Two proposed lower bounds for Yb¹¹⁺

In atomic units and in the continuum, 59 electrons around a fixed charge 70 have H = Σ (pᵢ²/2 − 70/rᵢ) + Σ 1/rᵢⱼ, with 1711 pairs. E is the lowest energy.
Test these claims.
(a) The shells hold 2, 8, 18, 31. Each electron is screened by those in lower shells and by half of the others in its own, so E ≥ −2·69.5²/2 − 8·64.5²/8 − 18·51.5²/18 − 31·27²/32.
(b) The shells hold 2, 8, 18, 31. Drop the repulsion within each shell, and let the lower shells screen the nucleus: E ≥ −2·70²/2 − 8·68²/8 − 18·60²/18 − 31·42²/32.

Final and intermediate bounds are rounded outwards (lower ones down, upper ones up) unless marked otherwise. The gap comes from the printed bounds.

1. A trial state. For this bound, take the filling 1s² 2p⁶ 2s² 3d¹⁰ 3s² 3p⁶ 4f¹⁴ 4s² 4p⁶ 4d⁹, which needn't be the atom's own. Average over determinants and drop exchange. By Newton's theorem each pair repels by at most ⟨1/r⟩ of its later member, so each subshell sees a point charge Z* and can be hydrogenic. Within a nodeless one there is a further factor 1 − C(4n, 2n)/16ⁿ, at most 5/8 for 1s, 0.73 for 2p, 0.78 for 3d and 0.81 for 4f. Some combination of hydrogenic 3d and 4d is orthogonal to the 3d already chosen, and serves as 4d with energy at most −Z*²/32; likewise for 2s, 3s, 3p, 4s and 4p.
1s²: Z* = 70 − 5/16 = 69.6875, energy −2·69.6875²/2 ≤ −4856
2p⁶: Z* = 70 − 2 − 2.5·0.73 = 66.175, energy −6·66.175²/8 ≤ −3284
2s²: Z* = 70 − 8 − 0.5 = 61.5, energy −2·61.5²/8 ≤ −945
3d¹⁰: Z* = 70 − 10 − 4.5·0.78 = 56.49, energy −10·56.49²/18 ≤ −1772
3s²: Z* = 70 − 20 − 0.5 = 49.5, energy −2·49.5²/18 ≤ −272
3p⁶: Z* = 70 − 22 − 2.5 = 45.5, energy −6·45.5²/18 ≤ −690
4f¹⁴: Z* = 70 − 28 − 6.5·0.81 = 36.735, energy −14·36.735²/32 ≤ −590
4s²: Z* = 70 − 42 − 0.5 = 27.5, energy −2·27.5²/32 ≤ −47
4p⁶: Z* = 70 − 44 − 2.5 = 23.5, energy −6·23.5²/32 ≤ −103
4d⁹: Z* = 70 − 50 − 4 = 16, energy −9·16²/32 = −72
The sum is −12631, and rounding up, E ≤ −12630.

2. A bound that holds. Without repulsion the levels −2450/n² fill as 2, 8, 18, 31, so E ≥ −2450·(2 + 8/4 + 18/9 + 31/16) = −155575/8 ≥ −19450.

3. The claims.
(a) comes to −12350 (rounded down), and is false: the trial state lies at least 280 below it. Newton's theorem makes that the most screening, not the least, so the number is an upper bound.
(b) comes to about −14830, which the bounds here don't decide. The argument fails. A point charge at the nucleus can repel more than the electron that it stands for: 1/r₁₂ ≥ 1/r₂ fails whenever electron 1 is on the far side.

Result: −19450 ≤ E ≤ −12630. The gap is 54.0% of the trial state's total binding, 12630.